Ground-state phase diagram of the hard-core lattice gas on the rhombohedral lattice of chains

The infinite rhombohedral lattice of chains consists of the integer points (x, y, z) with x − y ≡ z mod 3, with metric R² = 10x² + 10xy + 10y² + z². Each site has an occupation n = 0 or 1, and H = Σ V nᵢnⱼ − Σ μ nᵢ, counting each pair once, with couplings labelled by symmetry class. No two particles may form a pair of class 1 or 2.

class | R² | example | pairs per site
1 | 9 | (0,0,0) to (0,0,3) | 1
2 | 11 | (0,0,0) to (1,0,1) | 3
3 | 14 | (0,0,0) to (0,1,2) | 3
4 | 26 | (0,0,0) to (1,0,4) | 3

Bound the ground-state energy per site, E₀, for all real V₃, V₄ and μ.

With spatial averages θ = ⟨n⟩ and P = ⟨nᵢnⱼ⟩, the energy per site is E = −μθ + 3V₃P₃ + 3V₄P₄. An inequality that holds in every state of a small cluster can be averaged over all the cluster's symmetry images. That makes it a linear constraint on these moments in any configuration, periodic or not. Below, a, b, c, … are the values on a cluster's sites, in order, and brackets give the classes of their pairs.

On the pair a (0,0,0), b (1,0,4) [in class 4], L₁ = ⟨b(1−a)⟩ = θ − P₄ ≥ 0.
On the triangle a (1,0,−2), b (0,0,0), c (0,1,2) [ab, bc in class 3; ac in 4], the integer N = a−b+c has ⟨N⟩ = θ and ⟨N²⟩ = 3θ − 4P₃ + 2P₄, so N(N−1) ≥ 0 gives L₂ = θ − 2P₃ + P₄ ≥ 0.
On the parallelogram a (0,1,−1), b (0,0,0), c (0,1,2), d (0,0,3) [ab, ac, bd, cd excluded; bc in 3; ad in 4], N = a+b+c+d has ⟨N⟩ = 4θ and ⟨N²⟩ = 4θ + 2P₃ + 2P₄, so (N−1)(N−2) ≥ 0 gives L₃ = 1 − 4θ + P₃ + P₄ ≥ 0.
On the tetrahedron a (0,0,0), b (1,0,1), c (0,1,2), d (0,0,3) [ab, ad, bc, cd excluded; ac, bd in 3], N = a+b+c+d has ⟨N⟩ = 4θ and ⟨N²⟩ = 4θ + 4P₃, so (N−1)(N−2) ≥ 0 gives L₄ = 1 − 4θ + 2P₃ ≥ 0.
On a (0,1,−1), b (0,0,0), c (1,0,1), d (0,1,2), e (0,0,3) [ab, ad, bc, be, cd, de excluded; ac, bd, ce in 3; ae in 4], N = a+b+c+d+e has ⟨N⟩ = 5θ and ⟨N²⟩ = 5θ + 6P₃ + 2P₄, so (N−1)(N−2) ≥ 0 gives L₅ = 1 − 5θ + 3P₃ + P₄ ≥ 0.

These, with the obvious P₃ ≥ 0 and P₄ ≥ 0, enclose a polytope with 6 vertices. As E is linear, its least value at a vertex bounds E₀ from below.

vertex | k with Lₖ = 0 | θ | P₃ | P₄ | E
I | 1, 2 | 0 | 0 | 0 | 0
II | 1, 2, 3, 4 | 1/2 | 1/2 | 1/2 | (3V₃ + 3V₄ − μ)/2
III | 1, 4, 5 | 1/4 | 0 | 1/4 | (3V₄ − μ)/4
IV | 5 | 1/5 | 0 | 0 | −μ/5
V | 3, 4, 5 | 1/3 | 1/6 | 1/6 | (3V₃ + 3V₄ − 2μ)/6
VI | 2, 3, 5 | 2/7 | 1/7 | 0 | (3V₃ − 2μ)/7

Periodic structures realize these:
I: the empty lattice.
II: particles only where z ≡ 0 mod 2 (2-site cell, space group R-3m).
III: particles only where z ≡ 0 mod 4 (4-site cell, space group R-3m).
IV: particles only where z ≡ 0 mod 5 (5-site cell, space group R-3m).
V: particles only where z ≡ 0, 2 mod 6 (6-site cell, space group P-3m1).
VI: particles only where z ≡ 0, 2 mod 7 (7-site cell, space group R-3m).

As all 6 are realized, the bound is always exact. A realized vertex is a ground state wherever no adjacent vertex (in brackets) is lower:
I: 3V₃ + 3V₄ ≥ μ (II), 3V₄ ≥ μ (III), μ ≤ 0 (IV), 3V₃ ≥ 2μ (VI).
II: μ ≥ 3V₃ + 3V₄ (I), μ ≥ 6V₃ + 3V₄ (III), μ ≥ 6V₃ + 6V₄ (V), μ ≥ 5V₃ + 7V₄ (VI).
III: μ ≥ 3V₄ (I), 6V₃ + 3V₄ ≥ μ (II), μ ≥ 15V₄ (IV), 6V₃ ≥ 3V₄ + μ (V).
IV: μ ≥ 0 (I), 15V₄ ≥ μ (III), 5V₃ ≥ μ (VI).
V: 6V₃ + 6V₄ ≥ μ (II), 3V₄ + μ ≥ 6V₃ (III), 2μ ≥ 3V₃ + 21V₄ (VI).
VI: 2μ ≥ 3V₃ (I), 5V₃ + 7V₄ ≥ μ (II), μ ≥ 5V₃ (IV), 3V₃ + 21V₄ ≥ 2μ (V).

The last table starts from the box in which each moment has its own range, and admits the Lₖ by cluster size. It counts the region's vertices and those that a structure realizes. The searches whose results were kept took 0.02 s, with candidate clusters and inequalities already listed.

inequalities | vertices | realized | relative volume
none | 8 | 1 | 131
up to 2 sites | 6 | 1 | 65.5
up to 3 sites | 5 | 1 | 32.7
up to 4 sites | 5 | 4 | 1.07
up to 5 sites | 6 | 6 | 1.00